The transverse-field Ising model on a pair of edge-sharing tetrahedra, at Γ = 1.5

With Pauli matrices on 6 sites, H = C − Γ Σ Xᵢ and C = Σ J ZᵢZⱼ over 11 bonds:
J = 1 on 1–2, 1–3, 1–4, 1–5, 1–6, 2–3, 2–4, 2–5, 2–6, 3–4, 5–6
Bound the lowest energy E₀.

Bounds are rounded outwards (lower ones down, upper ones up), and the values g(b) are rounded down before they are summed. Errors come from the printed bounds.

C is least, −5, in 2 configurations, such as {1,2} down, which frustrates 1–2, 3–4, 5–6. So −5 − 6×1.5 = −14 ≤ E₀ ≤ −9, the energy with every X = 1. Give each site half of its bonds' energy, of size at most ½Σ|J|. Xᵢ anticommutes with that, so E₀ ≥ −4×√(1.5² + 1.5²) − 2×√(1.5² + 2.5²) ≥ −14.317. That ignores frustration. Sharing out only 0.4C, and bounding the rest by C's minimum, E₀ ≥ −0.6×5 − 4×√(1.5² + 0.6²) − 2×√(1.5² + 1²) ≥ −13.068.

No off-diagonal element is positive, so E₀ ≥ min Hψ/ψ over configurations, for any ψ > 0 (Barta). Take ψ = r^(C/2) with r = 0.79. If flipping site i raises C by 2bᵢ, then Hψ/ψ = Σ g(bᵢ) with g(b) = −b/2 − 1.5×0.79ᵇ, which is at least −2.962 at b = 5, −2.24 at 3, −1.685 at 1, −1.399 at −1, −1.543 at −3, −2.375 at −5. The worst configuration at each value of C:
C | configurations | down spins of the worst | Hψ/ψ
−5 | 2 | {1,2} | 2g(3) + 4g(1) ≥ −11.22
−3 | 16 | {1,2,3} | g(3) + 4g(1) + g(−1) ≥ −10.379
−1 | 24 | {3,5} | 2g(3) + 4g(−1) ≥ −10.076
1 | 8 | {1} | g(5) + 4g(−1) + g(−3) ≥ −10.101
3 | 4 | {3,4} | 2g(1) + 2g(−1) + 2g(−3) ≥ −9.254
5 | 8 | {3} | g(3) + g(−1) + 4g(−3) ≥ −9.811
11 | 2 | {} | 4g(−3) + 2g(−5) ≥ −10.922
So Barta's bound is E₀ ≥ −11.22.

The eigenvector certifies −10.14355 ≤ E₀ ≤ −10.14354. It has mean X ≈ 0.91, and weight ≈ 0.13 on the 2 minima of C. Optimized Barta and Rayleigh bounds, with sizes counted after symmetry, and errors from that upper end relative to the 1.14354 that it gains below −9:
  log ψ ∝ C (1 parameter): −11.191 (92%) and −10.111 (2.8%)
  a weight per bond (3 parameters): −10.587 (39%) and −10.130 (1.2%)
  + ZᵢZⱼ at distance 2 (4 parameters): −10.275 (11%) and −10.14285 (0.060%)
  + any function of each bᵢ (8 parameters): −10.1448 (0.11%) and −10.14354 (<0.01%)
Minimizing ⟨H⟩ subject only to ⟨O†O⟩ ≥ 0 needs no enumeration. It gives −10.211 (5.9%; 14 moments) with O spanned by 1 and single Paulis, −10.211 (5.9%; 24 moments) with bond ZZ too and −10.14355 (<0.01%; 82 moments, 0.2 s) with all bond strings.

The two simple lower bounds at other fields, each retuned, with wC shared out among the sites and the rest bounded by C's minimum:
Γ | w | anticommutation ≥ | r | Barta ≥ | E₀ ≤
0.25 | 0.05 | −6.36 | 0.55 | −5.64 | −5.14
1 | 0.25 | −10.39 | 0.732 | −8.72 | −7.52
3 | 0.8 | −21.14 | 0.8692 | −19.38 | −18.68
10 | 1 | −61.07 | 0.9536 | −60.50 | −60.24